Six-state clock model on the trillium lattice, with J₁, J₂, J₃ and J₄

The infinite trillium lattice has sites (2,1,−1), (0,0,0), (−1,2,1), (1,−1,2), repeated with periods (4,0,0), (0,4,0) and (0,0,4), with metric R² = x² + y² + z². Each site has an angle φ that is a multiple of 60°, and H = Σ 2J cos(φᵢ − φⱼ), counting each pair once, with couplings labelled by symmetry class.

class | R² | example | pairs per site
1 | 6 | (2,1,−1) to (0,0,0) | 3
2 | 14 | (0,0,0) to (3,2,1) | 6
3 | 16 | (0,0,0) to (4,0,0) | 3
4 | 22 | (0,0,0) to (−3,3,2) | 3

Bound the ground-state energy per site, E₀, for (J₁, J₂, J₃, J₄) = (3, −2, 1, 1).

With spatial averages C = ⟨2cos(φᵢ − φⱼ)⟩, the energy per site is E = 3J₁C₁ + 6J₂C₂ + 3J₃C₃ + 3J₄C₄. An inequality that holds in every state of a small cluster can be averaged over all the cluster's symmetry images. That makes it a linear constraint on these moments in any configuration, periodic or not. Below, a, b, c, … are the values on a cluster's sites, in order, and brackets give the classes of their pairs. Each step adds a constraint that the last optimum violates, and minimizes E again. The steps were picked from a wider search, with the final certificate known.

For (3, −2, 1, 1), E = 9C₁ − 12C₂ + 3C₃ + 3C₄. Term by term, E ≥ −54 at the moments (C₁, C₂, C₃, C₄) = (−2, 2, −2, −2).
On the tetrahedron a (0,0,0), b (3,2,1), c (1,3,2), d (2,1,3) [bc, bd, cd in class 1; ab, ac, ad in 2], with [ab] for 2cos(a − b), −3[ab] − 3[ac] − 3[ad] + 2[bc] + 2[bd] + 2[cd] ≥ −10 in all 6⁴ states, so L₁ = 10 + 6C₁ − 9C₂ ≥ 0. It was −20 at the last optimum; now linear programming gives E ≥ −82/3 at (−2, −2/9, −2, −2).
On the tetrahedron a (1,3,−2), b (0,0,0), c (4,0,0), d (1,3,2) [ab, bd in 2; ad, bc in 3; ac, cd in 4], −[ab] + 2[ac] + 2[ad] − [bc] − [bd] + 2[cd] ≥ −6 in all 6⁴ states, so L₂ = 6 − 2C₂ + C₃ + 4C₄ ≥ 0. It was −32/9; now E ≥ −74/3 at (−2, −2/9, −2, −10/9).
On a (1,−1,−2), b (−2,1,−1), c (2,1,−1), d (0,0,0), e (−1,−2,1), f (−1,2,1), g (1,−1,2), add these lines, whose means follow the arrows:
  3([ad] + [bd] + [cd] + [de] + [df] + [dg]) + 2([ac] + [bf] + [eg]) → 24C₁
  2([ab] + [ae] + [be] + [cf] + [cg] + [fg]) → 12C₂
  2([ag] + [bc] + [ef]) → 6C₃
  2([af] + [bg] + [ce]) → 6C₄
Over 6⁷ states the least sum is −16, so L₃ = 8 + 12C₁ + 6C₂ + 3C₃ + 3C₄ ≥ 0. It was −80/3; now E ≥ −366/17 at (−22/51, 14/17, −2, −10/17).
On the tetrahedron a (2,1,−1), b (0,0,0), c (0,4,0), d (3,2,1) [ab, ad in 1; ac, bd, cd in 2; bc in 3], −[ab] − [ac] + [ad] + 2[bc] − 2[bd] − 2[cd] ≥ −6 in all 6⁴ states, so L₄ = 6 − 5C₂ + 2C₃ ≥ 0. It was −36/17; now E ≥ −1644/83 at (−136/249, 62/83, −94/83, −70/83).
The certificate is E + 1644/83 = (157/166)L₁ + (45/83)L₂ + (23/83)L₃ + (135/166)L₄, in which no term is negative. From above, a search of periodic cells suggests φ = 300° where 2x + y + z ≡ 0 mod 8; φ = 240° for 1, 3; φ = 120° for 4; otherwise φ = 60° (8-site cell). Per cell 2cos(φᵢ − φⱼ) sums to −16 over 24, 32 over 48, −16 over 24 and −16 over 24 pairs, and the moments are (−2/3, 2/3, −2/3, −2/3), so −1644/83 ≤ E₀ ≤ −18. The gap, (45/83)·(4/3) + (135/166)·(4/3) = 150/83, comes from L₂ = 4/3 and L₄ = 4/3. The search did not close it.
Relative to the ordering energy (a uniformly random configuration’s energy minus this one’s), 18, the gap went 200%, 52%, 37%, 20%, 10%, and dropping one constraint widens it to 113% (L₁), 24% (L₂), 37% (L₃) or 20% (L₄). The simpler choice of φ = 240° where x ≡ 0 mod 4; φ = 180° for 2; φ = 60° for 3; otherwise φ = 0° (4-site cell) has moments (−2/3, −2/3, 2, −2/3), so the certificate's nonzero terms are L₁ = 12, L₂ = 20/3 and L₄ = 40/3, and it lies (157/166)·12 + (45/83)·(20/3) + (135/166)·(40/3) = 2142/83 above the lower bound.

The searches whose results were kept took 0.2 s.